Choosing moments to bound the energy of a seven-site cluster with nine bonds in the Hubbard model

The seven sites have one orbital each, and the nine bonds are 1–2–3–4–5, 1–5, 1–6, 1–7, 2–4 and 2–5. The Hamiltonian is H = −t Σ hᵢⱼ + U Σ nᵢ↑nᵢ↓, where hᵢⱼ = Σσ (c†ᵢσ cⱼσ + h.c.) hops along a bond. Here t = −1 and U = 4, so energies are in units of |t|.

E₀ is the lowest energy of this finite lattice model with five electrons. Which of 10 families of constraints raise a lower bound on it most cheaply?

Bounds are rounded outwards (lower ones down, upper ones up). Unless stated otherwise, gaps and percentages come from the printed numbers.

The one-electron levels are −2, −1.549, −0.806, 0 (twice), 1.320 and 3.034, so five free electrons leave an open shell, with one in the orbital at −0.806, at a total of −7.90. With the interaction, the best determinant found gives E₀ ≤ −4.8975, and a Lanczos vector of spin 1/2 over 735 determinants gives E₀ ≤ −5.6137. Their difference, 0.7162, serves as the correlation energy.

A ground state chosen with total Sᶻ = ½ makes the matrix ⟨A†B⟩ positive semidefinite for A, B in any list of operators, and has ⟨A†(Σnᵢ − 5)⟩ = ⟨A†(Sᶻ − ½)⟩ = 0, so the least ⟨H⟩ under these conditions is a lower bound. The first list has 1, cᵢσ, nᵢ, nᵢ↑nᵢ↓, cᵢ↑cᵢ↓, the spins Sᵢ and their adjoints. Operators that lead to an impossible sector are set to annihilate the state. Averaging over the symmetry (6↔7) leaves 223 unknown moments, and the bound is −7.8959. No state has the optimal moments found. They make site 2 empty, single and double with probabilities p₀ = 0.000, p₁ = 1.000 and p₂ = 0.000, for which Cauchy–Schwarz limits √(⟨h₁₂⟩² + ⟨h₂₃⟩² + ⟨h₂₄⟩² + ⟨h₂₅⟩²) to √(8p₁)(√p₀ + √p₂) = 0.00, yet they have √(0.829² + 1.028² + 0.402² + 0.758²) = 1.57.

At site 4 the equations of motion are
  [c₄↑, H] = c₂↑ + c₃↑ + c₅↑ + 4n₄↓c₄↑,
  [n₄↓c₄↑, H] = 4n₄↓c₄↑ + (n₄↓c₂↑ − S⁻₄c₂↓ + c†₂↓c₄↑c₄↓) + (n₄↓c₃↑ − S⁻₄c₃↓ + c†₃↓c₄↑c₄↓) + (n₄↓c₅↑ − S⁻₄c₅↓ + c†₅↓c₄↑c₄↓).
They suggest some of these 10 candidates, each taken together with adjoints, spin-rotated images and i ↔ j:
- Hubbard operators: nᵢ↓cᵢ↑ on the 7 sites
- bond hops: c†ᵢσ cⱼσ′ on the 9 bonds
- bond pairs: cᵢσ cⱼσ′ on the 9 bonds
- spin-dressed electrons: Sᶻᵢcⱼ↑ + S⁻ᵢcⱼ↓ on the 9 bonds
- charge-dressed electrons: nᵢcⱼ↑ on the 9 bonds
- spin-3/2 operators: S⁺ᵢcⱼ↓ on the 9 bonds
- distant spin dressings: Sᶻᵢcₖ↑ + S⁻ᵢcₖ↓ on the 8 pairs i, k two bonds apart
- distant pairs: cᵢσ cₖσ′ on the 8 pairs i, k two bonds apart
- three-site density matrices: ρ ⪰ 0 on the 13 connected triples
- stationarity conditions: ⟨[H, A†B]⟩ = 0, true of any eigenstate, for A and B of the form cᵢ↑ or nᵢ↓cᵢ↑

Each round tries every candidate left. The table gives the share of the remaining gap that it closes, and in brackets the moments that it adds. Of those that close at least 2% and a third of the round's largest share, the best per added moment is kept. A row ends when its family is kept, and too large means over 3500 moments. We stop after six rounds. Figures for sets whose bounds aren't printed use unrounded values.

candidate | round 1 | round 2 | round 3 | round 4 | round 5 | round 6
Hubbard operators | 77% (94)
bond hops | 72% (508) | 27% (476) | 11% (363) | 1% (299) | 4% (239) | 3% (199)
bond pairs | 25% (271) | 0% (239) | 0% (189) | <0.1% (155) | 0% (155) | 0% (138)
spin-dressed electrons | <0.1% (409) | 68% (475)
charge-dressed electrons | 27% (364) | 31% (412) | 41% (607)
spin-3/2 operators | <0.1% (586) | 2% (660) | 26% (599) | 22% (767) | 27% (783)
distant spin dressings | <0.1% (262) | 12% (320) | 33% (592) | 27% (738)
distant pairs | 1% (165) | 0% (143) | 0.3% (143) | 0.2% (143) | 0% (121) | <0.1% (118)
three-site density matrices | 74% (1828) | 59% (1746) | 47% (1439) | 31% (1176) | 34% (1101) | too large
stationarity conditions | 0% (122) | 5% (89) | 3% (89) | 3% (84) | 3% (84) | 3% (84)

round | added | moments | largest block | seconds for the kept set | E₀ ≥ | gap/correlation energy
1 | Hubbard operators | 317 | 17 | 0.07 | −6.1413 | 74%
2 | spin-dressed electrons | 792 | 28 | 0.4 | −5.7826 | 24%
3 | charge-dressed electrons | 1399 | 44 | 2.0 | −5.7136 | 14%
4 | distant spin dressings | 2137 | 55 | 7.2 | −5.6863 | 10%
5 | spin-3/2 operators | 2920 | 71 | 13 | −5.6668 | 7.4%
6 | stationarity conditions | 3004 | 71 | 15 | −5.6653 | 7.2%

The spin-dressed electrons work together with the Hubbard operators: they raise the bound by under 0.001 in round 1, but by 0.3587 in round 2. Once the Hubbard operators are in, the gain from three-site density matrices falls from 1.686 to 0.309. Leaving one family out of the final set multiplies its gap by 17 (Hubbard operators), 5.3 (spin-dressed electrons), 1.64 (charge-dressed electrons), 1.46 (distant spin dressings), 1.36 (spin-3/2 operators) and 1.03 (stationarity conditions).

Here are some uncertified moments of the optima found, beside the symmetry-averaged trial state's. Spin correlations are left out where the energy needn't fix them yet.

moment | round 1 | round 2 | round 6 | trial state
⟨n₁⟩ | 0.726 | 0.763 | 0.768 | 0.770
⟨n₂⟩ | 0.828 | 0.807 | 0.818 | 0.825
⟨n₃⟩ | 0.731 | 0.720 | 0.734 | 0.738
⟨n₄⟩ | 0.789 | 0.782 | 0.788 | 0.793
⟨n₅⟩ | 0.738 | 0.727 | 0.734 | 0.734
⟨n₁↑n₁↓⟩ | 0.052 | 0.082 | 0.083 | 0.086
⟨n₂↑n₂↓⟩ | 0.015 | 0.043 | 0.051 | 0.058
⟨n₃↑n₃↓⟩ | 0.019 | 0.024 | 0.029 | 0.032
⟨n₄↑n₄↓⟩ | 0.013 | 0.037 | 0.041 | 0.046
⟨n₅↑n₅↓⟩ | 0.025 | 0.030 | 0.032 | 0.036
⟨h₁₂⟩ | −0.592 | −0.591 | −0.550 | −0.524
⟨h₁₅⟩ | −0.617 | −0.605 | −0.556 | −0.526
⟨h₁₆⟩ | −1.005 | −1.062 | −1.082 | −1.109
⟨h₂₃⟩ | −0.827 | −0.814 | −0.828 | −0.843
⟨h₂₄⟩ | −0.445 | −0.388 | −0.373 | −0.369
⟨S₁·S₂⟩ | – | −0.059 | −0.049 | −0.043
⟨S₁·S₅⟩ | – | −0.053 | −0.038 | −0.030
⟨S₁·S₆⟩ | – | −0.171 | −0.174 | −0.186
⟨S₂·S₃⟩ | – | −0.136 | −0.148 | −0.160

The mean occupations per one-electron orbital, each rounded on its own, are:

level | round 1 | round 2 | round 6 | trial state
−2.000 | 1.743 | 1.797 | 1.755 | 1.749
−1.549 | 1.615 | 1.675 | 1.709 | 1.739
−0.806 | 0.959 | 0.967 | 1.006 | 1.031
0.000 | 0.324 | 0.221 | 0.197 | 0.169
1.320 | 0.031 | 0.082 | 0.091 | 0.093
3.034 | 0.004 | 0.038 | 0.044 | 0.050

With the multipliers checked in interval arithmetic, the families kept give −5.6653 ≤ E₀ ≤ −5.6137. For other values of U, here is the bracket with the first list and Hubbard operators, and the share of it that one more family closes. Families that would need 1800 moments or more in the original model are left out.

U | −8 | −2 | 1 | 2 | 8 | 16
E₀ ≤ | −20.039 | −10.210 | −7.053 | −6.413 | −4.940 | −4.560
E₀ ≥ | −21.121 | −10.494 | −7.127 | −6.632 | −5.884 | −5.749
bond hops | 16% | 37% | 36% | 31% | 25% | 20%
bond pairs | 0% | 0% | 0% | 0% | 0% | 0%
spin-dressed electrons | 16% | 33% | 66% | 67% | 70% | 70%
charge-dressed electrons | 36% | 51% | 53% | 32% | 42% | 46%
spin-3/2 operators | 4% | 3% | 7% | 4% | 1% | 1%
distant spin dressings | 4% | 7% | 20% | 17% | 11% | 8%
distant pairs | 0% | 0% | 0% | 0% | 0.1% | 0.1%
stationarity conditions | 3% | 3% | 2% | 3% | 10% | 8%